Lowest level of a polyomino of 17 squares with free and hard walls

· · · A B C D ·
· E F G H I J K
L M N O P Q · ·

In the union of these 17 unit squares, a particle has the energy ∫|∇ψ|² + ∮αψ², so that ∂ψ/∂n + αψ = 0 on the boundary. Here α = ∞ (hard, ψ = 0) along the top of L and the right of Q; and α = 0 (free, or Neumann) on every other wall. Bound the lowest eigenvalue λ, in the continuum. Which shared edges matter most to the lower bound?

Bounds are rounded outwards (lower ones down, upper ones up). Gaps and losses come from the printed bounds.

Along a straight run of squares, the energy per unit probability is at least the lowest level of an interval with the same length and end coefficients.

direction | runs | length | α at the ends | level ≥
along x | ABCD | 4 | 0, 0 | 0
along x | EFGHIJK | 7 | 0, 0 | 0
along x | LMNOPQ | 6 | 0, ∞ | 0.068
along y | AGO, BHP, CIQ | 3 | 0, 0 | 0
along y | DJ, EM, FN | 2 | 0, 0 | 0
along y | K | 1 | 0, 0 | 0
along y | L | 1 | 0, ∞ | 2.467

No square's two runs are cheaper than A's, so slicing gives only λ ≥ 0.

From above, try a piecewise bilinear ψ with these corner values:

 ·  ·  · 18 17 16 15 15  ·
 ·  8 10 16 17 14 13 13 14
 0  0 10 14 15 11  0 13 14
 1  4  9 14 14  9  0  ·  ·

Summed over A to Q, ∫|∇ψ|² = (10 + 34 + 30 + 24 + 376 + 160 + 30 + 112 + 700 + 676 + 6 + 60 + 376 + 124 + 4 + 136 + 610)/6 = 578 and ∫ψ² = (10408 + 9232 + 7584 + 7068 + 1936 + 5704 + 8664 + 7366 + 3574 + 3718 + 6564 + 84 + 1372 + 5032 + 7312 + 5470 + 1204)/36 = 7691/3. So λ ≤ 1734/7691 ≤ 0.2255.

Hersch's method gives each shared edge its own number p, and adds p∫ψ² over that edge to the energy on one side and −p∫ψ² on the other, which changes nothing in total. Each square then separates into intervals with these Robin coefficients at their ends (α at walls), and λ is at least the lowest square's level. The table gives each interval's two coefficients and its ground state, with rounded constants and coordinates measured within the square, and adds up the exact levels, each rounded down.

square | x ends: ground state | y ends: ground state | level ≥
A | (0, −0.01): cosh(0.100x) | (0.12, 0): cos(0.340(1−y)) | −0.011 + 0.115 = 0.104
B | (0.01, −0.04): cosh(0.175x + 0.057) | (0.14, 0): cos(0.366(1−y)) | −0.031 + 0.133 = 0.102
C | (0.04, −0.05): cosh(0.110x + 0.38) | (0.12, 0): cos(0.340(1−y)) | −0.013 + 0.115 = 0.102
D | (0.05, 0): cos(0.222(1−x)) | (0.05, 0): cos(0.222(1−y)) | 0.049 + 0.049 = 0.098
E | (0, −0.2): cosh(0.463x) | (0.35, 0): cos(0.559(1−y)) | −0.215 + 0.312 = 0.097
F | (0.2, −0.13): cos(0.207x − 0.77) | (0.06, 0): cos(0.243(1−y)) | 0.042 + 0.058 = 0.100
G | (0.13, 0.04): cos(0.407x − 0.31) | (0.07, −0.12): cosh(0.244y + 0.30) | 0.165 − 0.060 = 0.105
H | (−0.04, 0.14): cos(0.302x + 0.13) | (0.17, −0.14): sin(0.0783y + 0.43) | 0.091 + 0.006 = 0.097
I | (−0.14, −0.31): cosh(0.690x − 0.21) | (0.99, −0.12): cos(0.760y − 0.92) | −0.476 + 0.577 = 0.101
J | (0.31, −0.11): cos(0.394x − 0.67) | (0, −0.05): cosh(0.225y) | 0.155 − 0.051 = 0.104
K | (0.11, 0): cos(0.326(1−x)) | (0, 0): 1 | 0.106
L | (0, −1.4): cosh(1.54x) | (0, ∞): cos(πy/2) | −2.360 + 2.467 = 0.107
M | (1.4, −0.3): sin(0.702x + 0.46) | (0, −0.35): cosh(0.628y) | 0.492 − 0.395 = 0.097
N | (0.3, −0.1): cos(0.399x − 0.64) | (0, −0.06): cosh(0.247y) | 0.159 − 0.062 = 0.097
O | (0.1, 0.08): cos(0.421x − 0.23) | (0, −0.07): cosh(0.268y) | 0.177 − 0.072 = 0.105
P | (−0.08, 0.43): cos(0.531x + 0.15) | (0, −0.17): cosh(0.424y) | 0.282 − 0.181 = 0.101
Q | (−0.43, ∞): sin(1.24(1−x)) | (0, −0.99): cosh(1.19y) | 1.527 − 1.420 = 0.107

Hence λ ≥ 0.097, set by E, H, M and N. Subdividing tightens this. Each row below uses the optimal p on its grid for the lower bound, and Rayleigh–Ritz with piecewise biquadratic functions for the upper one. Graded parts grow as 1:3:5:… from both ends.

parts per side | numbers p | functions | lower | upper | gap/upper | time
1 | 23 | 85 | 0.102 | 0.183 | 44% | 10 ms
2 equal | 114 | 307 | 0.119 | 0.172 | 31% | 20 ms
4 graded | 500 | 1159 | 0.136 | 0.161 | 16% | 60 ms
8 graded | 2088 | 4495 | 0.146 | 0.157 | 7.0% | 0.2 s
16 graded | 8528 | 17695 | 0.1507 | 0.1551 | 2.8% | 1.2 s

The undivided squares give 0.1026 with optimal p. Here one edge at a time is held at p = 0, a plain Neumann cut, and the others are re-optimized.

edge | size of its best p | λ ≥ | loss
J–K | 0.11 | 0 | 0.1026
L–M | 1.40 | 0.0570 | 0.0456
I–Q | 1.00 | 0.0632 | 0.0394
I–J | 0.31 | 0.0859 | 0.0167
P–Q | 0.43 | 0.0905 | 0.0121
E–M | 0.35 | 0.0938 | 0.0088
M–N | 0.30 | 0.0955 | 0.0071
E–F | 0.20 | 0.0985 | 0.0041
F–G | 0.13 | 0.1002 | 0.0024
A–G | 0.11 | 0.1002 | 0.0024
H–P | 0.17 | 0.1004 | 0.0022
B–H | 0.14 | 0.1005 | 0.0021
C–I | 0.12 | 0.1008 | 0.0018
H–I | 0.14 | 0.1009 | 0.0017

No other edge costs more than the last row. The largest p, 1.40 at L–M, isn't the most needed: its two squares hold 2.2% of the best trial state, and those of J–K hold 16%.